Temple's bound for an excited level of H₁₀⁹⁺ as an eclipsed square dumbbell

Nucleus 1 (charge 1) is at (0,0,0.8); nucleus 2 (charge 1) is at (0,0,−0.8); nuclei 3–6 (charge 1) are at height z = 1.6, 1.4 from the z axis, at azimuths 0°, 90°, 180° and 270°; nuclei 7–10 (charge 1) are at height z = −1.6, 1.4 from the z axis, at azimuths 0°, 90°, 180° and 270°. They are held fixed. An electron in ℝ³, at distances r₁, …, r₁₀ from them, has H = −½Δ − 1/r₁ − … − 1/r₁₀ in atomic units. We enclose the lowest level E that transforms like x²−y² under D₄h, about the centroid, from a trial function's mean ⟨H⟩ and variance σ².

Bounds are rounded outwards (lower ones down, upper ones up), and gaps come from the printed numbers. Each basis's ⟨H⟩ and Eckart's numerator are rounded up, and ρ and Eckart's denominator down.

The point group D₄h makes the sites within {1,2} and {3–10} equivalent. The distances, which the sums use unrounded, are
site | to 1,2 | to 3–10 | others' charge/distance, summed
1 | 1.6 | 1.61 (×4), 2.78 (×4) | 4.55
3 | 1.61, 2.78 | 1.98 (×2), 2.8, 3.2, 3.76 (×2), 4.25 | 3.43

All trial functions below have E's symmetry. If ρ is at most the next level of that symmetry, then ⟨(H−E)(H−ρ)⟩ ≥ 0, so E ≥ ⟨H⟩ − σ²/(ρ − ⟨H⟩) once ⟨H⟩ < ρ. Birman–Schwinger with N Sturmian shells on each of the 10 sites and a bounded tail certifies these floors under the first three such levels:
N | lowest | second | third | time
2 | −7.99 | −6.12 | −6.11 | 20 ms
4 | −4.09 | −2.97 | −2.69 | 20 ms
6 | −3.35 | −2.39 | −2.06 | 30 ms
8 | −3.23 | −2.21 | −1.99 | 70 ms
12 | −3.20 | −2.16 | −1.98 | 0.2 s
18 | −3.194 | −2.142 | −1.974 | 3.3 s
So take ρ = −2.15.

As a first trial function u, add up
8e^(−0.3rᵢ²) + 10e^(−1.5rᵢ²) + 3e^(−10rᵢ²) for i = 3,5,7,9, and its negative for i = 4,6,8,10.
With T = −½Δ and V = T − H, normalized u has ⟨T⟩ = 1.459, ⟨V⟩ = 4.517, ‖Tu‖² = 4.210, 2⟨Tu,Vu⟩ = 17.356 and ⟨V²⟩ = 23.049. So ⟨H⟩ is in [−3.058, −3.057] and σ² = ‖Hu‖² − ⟨H⟩² ≈ 4.210 − 17.356 + 23.049 − 9.351, from unrounded integrals, is at most 0.552, which gives E ≥ −3.058 − 0.552/0.907 ≥ −3.67.

Now give each site Gaussians with exponents 0.03×2.5ʲ, j = 0–32 for s, 0–16 for p, 0–7 for d and 2–5 for f, and keep their combinations of that symmetry; the interval integrals take 27 s. Temple uses the Ritz vector, and Lehmann's bound is Temple's maximized over the basis, which grows in j or in angular momentum, whichever gives the smaller σ². The split is the percentage of σ² within 0.06 of a site, from 0.06 to 0.6, and beyond 0.6 (uncertified).
basis | size | ⟨H⟩ | σ² ≤ | split | Temple | Lehmann | its gap/(−E)
s, j≤4 | 5 | −3.044 | 0.833 | 31/47/22 | −3.98 | −3.61 | 18%
s, j≤7 | 8 | −3.075 | 0.431 | 59/12/29 | −3.55 | −3.44 | 11%
s, j≤11 | 12 | −3.076 | 0.188 | 28/6/66 | −3.28 | −3.27 | 6.1%
sp, j≤11 | 36 | −3.1841 | 0.0786 | 55/7/38 | −3.261 | −3.234 | 1.6%
sp, j≤16 | 51 | −3.1841 | 0.0413 | 15/12/73 | −3.225 | −3.210 | 0.81%
spd, j≤16 | 83 | −3.19133 | 0.00468 | 97/1/2 | −3.1959 | −3.1949 | 0.11%
spd, j≤21 | 88 | −3.191339 | 0.000626 | 75/5/20 | −3.19195 | −3.19189 | 0.017%
spd, j≤26 | 93 | −3.191339 | 0.000209 | 26/14/60 | −3.19154 | −3.19151 | 0.0054%
spdf, j≤26 | 113 | −3.1913514 | 7.77×10⁻⁵ | 61/5/34 | −3.191427 | −3.191422 | 0.0022%
spdf, j≤32 | 119 | −3.1913514 | 3.45×10⁻⁵ | 11/11/78 | −3.191385 | −3.191381 | 0.00093%
In the last row Temple's bound is 3.45×10⁻⁵/1.04 ≈ 3.3×10⁻⁵ under ⟨H⟩, and beats the Sturmian floor −3.194.

Raising the top exponent from 69849 to 6.8×10⁶ divides σ² by 7.5 and lifts Temple's bound by 0.0040, while the unrounded ⟨H⟩ moves by 2×10⁻⁹.

Leaving out some of the 119 functions moves the two unrounded bounds as follows:
left out | ⟨H⟩ rises by | Lehmann falls by
j>11 | 2.3×10⁻⁶ | 0.012
exponents up to 0.075 | 1.7×10⁻⁷ | 7.5×10⁻⁷
p | 0.00043 | 0.0022
d | 0.00090 | 0.0054
f | 1.2×10⁻⁵ | 8.3×10⁻⁵
those on {1,2} | 0.00012 | 0.0011
those on {3–10} | 0.048 | 0.087

The second level's floor from N = 2, −6.12, is under E itself and can't serve as ρ. With ρ = −2.97 from N = 4, Temple's last gap would be 0.00016 in place of 3.3×10⁻⁵. Lehmann's method with two levels under ρ = −1.98 gives E ≥ −3.191379. Its floor for the second level of this symmetry, with the second Ritz value, puts that level in [−2.13892, −2.13873], which is [1.05243, 1.05265] above E. By Eckart's inequality, at most (⟨H⟩ − E)/(ρ − E) ≤ 2.8×10⁻⁵/1.04 ≤ 2.7×10⁻⁵ of the last Ritz vector's squared norm lies outside the true state. Altogether −3.191379 ≤ E ≤ −3.1913514.